Four protons in the 0g9/2 shell with a delta force: bounds on the lowest I = 2 level

Four protons occupy one j = 9/2 orbit, a finite basis of 10 states, as in the simplest model of ⁹⁴Ru on a ⁹⁰Zr core. In MeV,
H = −2 n₀ − 0.48 n₂ − 0.25 n₄ − 0.15 n₆ − 0.08 n₈,
where n_J counts the pairs of angular momentum J = 0, 2, …, 8. The pair energies are those of an attractive contact force, scaled and rounded. Bound E, the lowest of the two levels with total spin I = 2.

Bounds are rounded outwards (lower ones down, upper ones up), and the certificate's collected terms down. Gaps and percentages come from the printed numbers.

⟨H⟩ depends only on the mean n_J ≥ 0, so minimizing it under any conditions that every state obeys bounds E from below. There are 4·3/2 = 6 pairs, so E ≥ 6·(−2) = −12. Written as a sum over pairs, I² fixes X = 6 n₂ + 20 n₄ + 42 n₆ + 72 n₈ at I(I + 1) + 4·2·j(j + 1) = 6 + 198 = 204. These sum rules give −6.560, at n₀ = 19/6 and n₈ = 17/6.

The square of the rank-k multipole operator (k = 2, …, 9) can't be negative. Recoupled into pairs, it is G_k = 4 + 2 Σ R_k(J) n_J ≥ 0, with R_k(J) = −10{9/2 9/2 J; 9/2 9/2 k} (a 6j symbol). With v particles unpaired (the seniority), the quasi-spin Casimir gives n₀ = (4 − v)(8 − v)/20. The levels divide into 1 with v = 2 and 1 with v = 4, so n₀ ≤ 3/5.

Of these 9 inequalities the minimum violates five. Each step imposes the violated one that raises the bound most. Only the closest runners-up are named, and bounds come from the unrounded minima.
1. Imposing n₀ ≤ 3/5 gives E ≥ −2.752, at n₀ = 3/5, n₂ = 14/5 and n₈ = 13/5. In its place, G₃ (which was −5.1) would give −4.463, G₉ (which was −2.3) would give −4.463 and G₅ (which was −3.7) would give −4.516.
2. G₃ = 4 − (858 n₀ + 299 n₂ − 347 n₄ − 160 n₆ + 420 n₈)/429 is −56/33 there. Imposing G₃ ≥ 0 gives E ≥ −2.597, at n₀ = 3/5, n₂ ≈ 2.17, n₆ = 104/75 and n₈ ≈ 1.84. In its place, G₉ (which was −0.26) would give −2.692.
Now all 9 hold. For a certificate, subtract the conditions with rounded multipliers, collect terms, and give all 6 pairs the lowest coefficient:
H ≥ H − 1.362 (3/5 − n₀) − 0.09137 G₃ − 0.006451 (X − 204)
≥ 0.1333 − 0.4553 n₀ − 0.4551 n₂ − 0.4530 n₄ − 0.4551 n₆ − 0.4551 n₈
≥ 0.1333 − 6·0.4553 ≥ −2.599. The unrounded certificate, which isn't printed, proves the stronger −2.597.
Leaving out one group at a time, the linear program falls to −3.913 without seniority and to −2.752 without the odd-rank G_k, and can spare the even-rank G_k.

Trial states in this sector bound E from above. One of greatest G₂, with n_J ≈ 0.56, 1.36, 1.58, 0.52, 1.98, gives E ≤ −2.402. The best I = 2 vector in 16 determinants (7 ms), with n_J ≈ 0.60, 1.43, 1.22, 0.90, 1.85, gives E ≤ −2.475. (The state of seniority 2 does as well, to three decimals.) The best vector's excess of 0.124 MeV over −2.599 comes from the certificate's terms (multiplier times value in the unrounded state), led by 0.09137·1.30 for G₃ (96%) and 0.0023·1.22 for n₄ (2%). The other 2% is rounding and smaller terms.

For O of the form a†a†a† (T1) or a†a†a (T2), the three-body terms of O†O + OO† ≥ 0 cancel, which leaves 22 matrix conditions on the n_J, of size ≤ 5. Step 2 violates ten, above all T2 at rank 15/2. That one implies −45 n₀ − 102 n₂ + 204 n₄ + 36 n₆ + 16 n₈ ≥ 0, where step 2 has −169, and this cut alone gives −2.596. With all 22, a minimum (uncertified) has n_J ≈ 0.60, 1.67, 0.91, 0.91, 1.91.
conditions | E ≥ | gap | time
sum rules | −6.560 | 356% | <1 ms
linear program | −2.597 | 11% | <1 ms
+ T1 | −2.591 | 10% | 20 ms
+ T2 | −2.519 | 3.8% | 40 ms
Gaps to the upper bound are shares of the 1.147 MeV of binding below −1.328, the mean energy of all states. So −2.519 ≤ E ≤ −2.475 MeV, with the lower bound from the T2 row, whose own certificate isn't printed.

Nearby spins have these numbers of levels, two lower bounds and upper bound.
I | levels | linear program | + T1, T2 | E ≤
0 | 2 | −4.00 | −4.00 | −3.99
2 | 2 | −2.60 | −2.52 | −2.47
3 | 1 | −1.75 | −1.62 | −1.19
4 | 3 | −2.51 | −2.45 | −2.24
5 | 1 | −1.63 | −1.53 | −1.27
6 | 3 | −2.37 | −2.31 | −2.14
7 | 1 | −1.46 | −1.36 | −1.24
8 | 2 | −2.18 | −2.11 | −2.07
The ground state lies at or below −3.99. Run on all 11 possible spins, listed or not, the linear program proves that it has I = 0, the least bound among the rest being −2.60 at I = 2.